Ground-state phase diagram of the Ising model on the compressed body-centred tetragonal lattice

The infinite compressed body-centred tetragonal lattice consists of the integer points (x, y, z) with all three coordinates even or all odd, with metric R² = 2x² + 2y² + z². Each site has a spin σ = ±1, and H = Σ J σᵢσⱼ, counting each pair once, with couplings labelled by symmetry class.

class | R² | example | pairs per site
1 | 4 | (0,0,0) to (0,0,2) | 1
2 | 5 | (0,0,0) to (1,1,1) | 4
4 | 12 | (0,0,0) to (2,0,2) | 4
5 | 13 | (0,0,0) to (1,1,3) | 4

Bound the ground-state energy per site, E₀, for all real J₁, J₂, J₄ and J₅.

With spatial averages C = ⟨σᵢσⱼ⟩, the energy per site is E = J₁C₁ + 4J₂C₂ + 4J₄C₄ + 4J₅C₅. An inequality that holds in every state of a small cluster can be averaged over all the cluster's symmetry images. That makes it a linear constraint on these moments in any configuration, periodic or not. Below, a, b, c, … are the values on a cluster's sites, in order, and brackets give the classes of their pairs.

On the triangle a (0,0,−2), b (0,0,0), c (1,1,1) [ab in class 1; bc in 2; ac in 5], ⟨(a−b+c)²⟩ = 3 − 2C₁ − 2C₂ + 2C₅ ≥ 1, as the sum is odd, so L₁ = 1 − C₁ − C₂ + C₅ ≥ 0.
On the sites of L₁, (b+c−a)² ≥ 1 gives L₂ = 1 − C₁ + C₂ − C₅ ≥ 0.
On the triangle a (0,0,0), b (1,1,1), c (2,0,2) [ab, bc in 2; ac in 4], (a−b+c)² ≥ 1 gives L₃ = 1 − 2C₂ + C₄ ≥ 0.
On (0,0,−2), (2,0,0), (1,1,1) [bc in 2; ab in 4; ac in 5], (a−b+c)² ≥ 1 gives L₄ = 1 − C₂ − C₄ + C₅ ≥ 0.
On the sites of L₄, (a+b−c)² ≥ 1 gives L₅ = 1 − C₂ + C₄ − C₅ ≥ 0.
On the sites of L₄, (b+c−a)² ≥ 1 gives L₆ = 1 + C₂ − C₄ − C₅ ≥ 0.
On the sites of L₄, (a+b+c)² ≥ 1 gives L₇ = 1 + C₂ + C₄ + C₅ ≥ 0.
On the sites of L₃, (a+b+c)² ≥ 1 gives L₈ = 1 + 2C₂ + C₄ ≥ 0.
On (0,0,0), (1,1,1), (0,0,2) [ac in 1; ab, bc in 2], (a−b+c)² ≥ 1 gives L₉ = 1 + C₁ − 2C₂ ≥ 0.
On the sites of L₁, (a+b−c)² ≥ 1 gives L₁₀ = 1 + C₁ − C₂ − C₅ ≥ 0.
On the sites of L₁, (a+b+c)² ≥ 1 gives L₁₁ = 1 + C₁ + C₂ + C₅ ≥ 0.
On the sites of L₉, (a+b+c)² ≥ 1 gives L₁₂ = 1 + C₁ + 2C₂ ≥ 0.

These enclose a polytope with 7 vertices. As E is linear, its least value at a vertex bounds E₀ from below.

vertex | k with Lₖ = 0 | C₁ | C₂ | C₄ | C₅ | E
I | 1, 2, 3, 4, 5, 6, 9, 10 | 1 | 1 | 1 | 1 | J₁ + 4J₂ + 4J₄ + 4J₅
II | 1, 2, 3, 5, 7, 8 | 1 | 0 | −1 | 0 | J₁ − 4J₄
III | 1, 2, 4, 6, 7, 8, 11, 12 | 1 | −1 | 1 | −1 | J₁ − 4J₂ + 4J₄ − 4J₅
IV | 2, 5, 6, 8, 10, 12 | −1/3 | −1/3 | −1/3 | 1 | (12J₅ − J₁ − 4J₂ − 4J₄)/3
V | 4, 6, 9, 10, 11, 12 | −1 | 0 | 1 | 0 | 4J₄ − J₁
VI | 3, 5, 7, 8, 9, 10, 11, 12 | −1 | 0 | −1 | 0 | −J₁ − 4J₄
VII | 1, 3, 4, 7, 9, 11 | −1/3 | 1/3 | −1/3 | −1 | (4J₂ − J₁ − 4J₄ − 12J₅)/3

Periodic structures realize these:
I: σ = +1 everywhere.
II: σ = −1 only where x − y ≡ 0 mod 4 (2-site cell).
III: σ = −1 only where x ≡ 0 mod 2 (2-site cell).
IV: σ = +1 only where z ≡ 0 mod 3 (3-site cell).
V: σ = −1 only where x + y + z ≡ 0, 1 mod 4 (4-site cell).
VI: σ = −1 only where z ≡ 0, 1 mod 4 (4-site cell).
VII: σ = −1 only where z ≡ 0, 1, 2 mod 6 (6-site cell).

As all 7 are realized, the bound is always exact. A realized vertex is a ground state wherever no adjacent vertex (in brackets) is lower, for example:
V: J₁ + 2J₂ + 2J₅ ≥ 0 (I), J₁ ≥ 2J₂ + 2J₅ (III), J₁ + 6J₅ ≥ 2J₂ + 8J₄ (IV), J₄ ≤ 0 (VI), J₁ + 2J₂ ≥ 8J₄ + 6J₅ (VII).
VI: J₁ + 2J₂ + 4J₄ + 2J₅ ≥ 0 (I), J₁ ≥ 0 (II), J₁ + 4J₄ ≥ 2J₂ + 2J₅ (III), J₁ + 4J₄ + 6J₅ ≥ 2J₂ (IV), J₄ ≥ 0 (V), J₁ + 2J₂ + 4J₄ ≥ 6J₅ (VII).
VII: J₁ + 2J₂ + 4J₄ + 6J₅ ≥ 0 (I), J₁ + 3J₅ ≥ J₂ + 2J₄ (II), J₁ + 4J₄ ≥ 4J₂ (III), 8J₄ + 6J₅ ≥ J₁ + 2J₂ (V), 6J₅ ≥ J₁ + 2J₂ + 4J₄ (VI).

The last table starts from the box in which each moment has its own range, and admits the Lₖ by cluster size. It counts the region's vertices and those that a structure realizes. The searches whose results were kept took 1 s.

inequalities | vertices | realized | relative volume
none | 16 | 2 | 9.00
up to 3 sites | 7 | 7 | 1.00